Two qubits with YY coupling, and one mode with anisotropic coupling

With Pauli matrices X, Y, Z and an untruncated oscillator a, in units of a's quantum,
H = 0.25(Z₁ + Z₂) − 0.25Y₁Y₂ + a†a + [(X₁ + X₂ + 0.5i(Y₁ + Y₂))a† + h.c.].
Bound the ground energy E from below, by sums of squares and by constraints on the ground state's moments.

Bounds are rounded outwards (lower ones down, upper ones up). Gaps and percentages come from the printed numbers, unless stated otherwise.

H is real and commutes with Z₁Z₂(−1)^(a†a) and the relabelling (2 → 1, 1 → 2). A Ritz state with up to 20 quanta gives E ≤ −4.11430, which is S ≈ 3.56 below the uncoupled level at −0.559. Dropping the square A†A with A = X₁ + X₂ + 0.5i(Y₁ + Y₂) + a leaves −2.5 + 1.25(Z₁ + Z₂) − 2X₁X₂ − 0.75Y₁Y₂, so E ≥ −5.2951, a gap of 0.33 S.

Any other squares A†A may be dropped too, if what remains acts on the qubits alone. Letting A combine a, a† and qubit operators of the same symmetry gives −4.3611, closing 79% of that gap. Further terms in A, the best pair first, with the runners-up in brackets:
X₁X₂a and X₁X₂a†: −4.3547, 80% closed (in their place, the pair with Z₁Z₂a would reach about −4.3579 and that with Y₁Y₂a −4.3589).

Pruned and rounded, such a certificate is H = R + Σ Qᵢⱼvᵢ†vⱼ, with Q positive semidefinite and given by its lower triangle:
v = (X₁ + X₂, i(Y₁ + Y₂), X₁Z₂ + Z₁X₂, i(Y₁Z₂ + Z₁Y₂), a, a†),
Q = [1.014; −0.062, 0.342; 0.041, −0.234, 0.162; −0.04, 0.013, −0.009, 0.003; 0.712, 0.249, −0.172, −0.019, 0.756; 0.288, −0.251, 0.172, −0.019, 0, 0.244].
Expanding reproduces H's terms with oscillators, here up to adjoints and relabelling:
X₁a: 0.712 + 0.288 = 1
iY₁a: −0.249 − 0.251 = −0.5
a†a: 0.756 + 0.244 = 1
X₁Z₂a: −0.172 + 0.172 = 0
iY₁Z₂a: 0.019 − 0.019 = 0
What remains is R = −3.286 − 1.098(X₁X₂ + Y₁Y₂) − 1.096Z₁Z₂, whose lowest eigenvalue gives E ≥ −4.386. This short version closes 77% of the first gap.

Allowing every A that is linear in the oscillator is the same as minimizing ⟨H⟩ over moments of degree 2 with all ⟨A†A⟩ ≥ 0, and gives −4.1272. An eigenstate also has ⟨[H, O]⟩ = 0, which that optimum violates. Of the most violated cases, these four gain most, with shares from unrounded bounds:
[H, X₁a] = −1 + 0.5Z₁ − X₁X₂ − 0.5iX₁Y₂ − X₁a + 0.5iY₁a + 0.5iZ₁Y₂a − Z₁a² + Z₁a†a has the mean 0.15. Imposed alone, it closes under 1% of what is left.
[H, iY₁Z₂a] = 0.5Z₂ − 0.5iY₁X₂ + Y₁Y₂ − Z₁Z₂ + 0.5X₂a + 0.5X₁Z₂a − iY₁Z₂a + i(Y₁X₂a² − Y₁X₂a†a) + 2(Y₁Y₂a² + Y₁Y₂a†a − Z₁Z₂a² − Z₁Z₂a†a) has the mean 0.043. Imposed alone, it closes under 1% of what is left.
[H, X₁Z₂a] = −Z₂ − 0.5(X₁X₂ − Z₁Z₂) − iX₁Y₂ − X₁Z₂a + 0.5iY₁Z₂a + X₁X₂a² − X₁X₂a†a − Z₁Z₂a² + Z₁Z₂a†a − 2i(X₁Y₂a² + X₁Y₂a†a) has the mean −0.16. Imposed alone, it closes under 1% of what is left.
[H, iY₁a] = 0.5 − Z₁ − iY₁X₂ + 0.5Y₁Y₂ + 0.5X₁a − iY₁a − 2(Z₁a² + Z₁a†a) has the mean 0.21. Imposed alone, it closes under 1% of what is left.
A ground state has ⟨O†[H, O]⟩ ≥ 0 as well, since O cannot lower its energy. One case limits the fourth moment:
O = a²: ⟨2(X₁a†²a + X₂a†²a) + i(Y₁a†²a + Y₂a†²a) + 2a†²a²⟩ ≤ 0.

In the table O runs over the products whose commutator fits the degree, and ⟨Oᵢ†[H, Oⱼ]⟩ is a positive matrix.
constraints | moments | lower bound | gap/S | time
degree 2: squares | 19 | −4.1272 | 0.0036 | 10 ms
and [H, O] | 19 | −4.1265 | 0.0034 | 20 ms
and O†[H, O] | 19 | −4.1265 | 0.0034 | 40 ms
degree 4: squares alone | 44 | −4.1272 | 0.0036 | 40 ms
and O†[H, O] for O = a² | 44 | −4.1257 | 0.0032 | 30 ms
and [H, O] | 44 | −4.1203 | 0.0017 | 30 ms
and O†[H, O] | 44 | −4.11500* | 2.0e-4 | 90 ms
*Proved, but the solver was too inaccurate to tell whether these constraints give more.
Squares of degree 4 alone gain nothing, as their quartic terms cannot cancel. The solver's residuals are bounded with the ground state's ‖aᵏψ‖ ≤ 3ᵏ, which follows from taking those powers for O. Maximizing ⟨H⟩ under the last row's constraints gives E ≤ −4.1060 with no trial state.

With ⟨H⟩ held below the Ritz bound, the sixth row encloses these moments of the equal mixture of ground states:
moment | first row's optimum (uncertified) | proved
⟨Z₁⟩ | −0.105 | [−0.12, −0.09]
⟨Y₁Y₂⟩ | 0.063 | [0.056, 0.063]
⟨X₁a⟩ | −1.914 | [−1.94, −1.88]
⟨iY₁a⟩ | 0.101 | [0.08, 0.10]
⟨a²⟩ | 3.728 | [3.67, 3.79]
⟨a†a⟩ | 3.800 | [3.69, 3.89]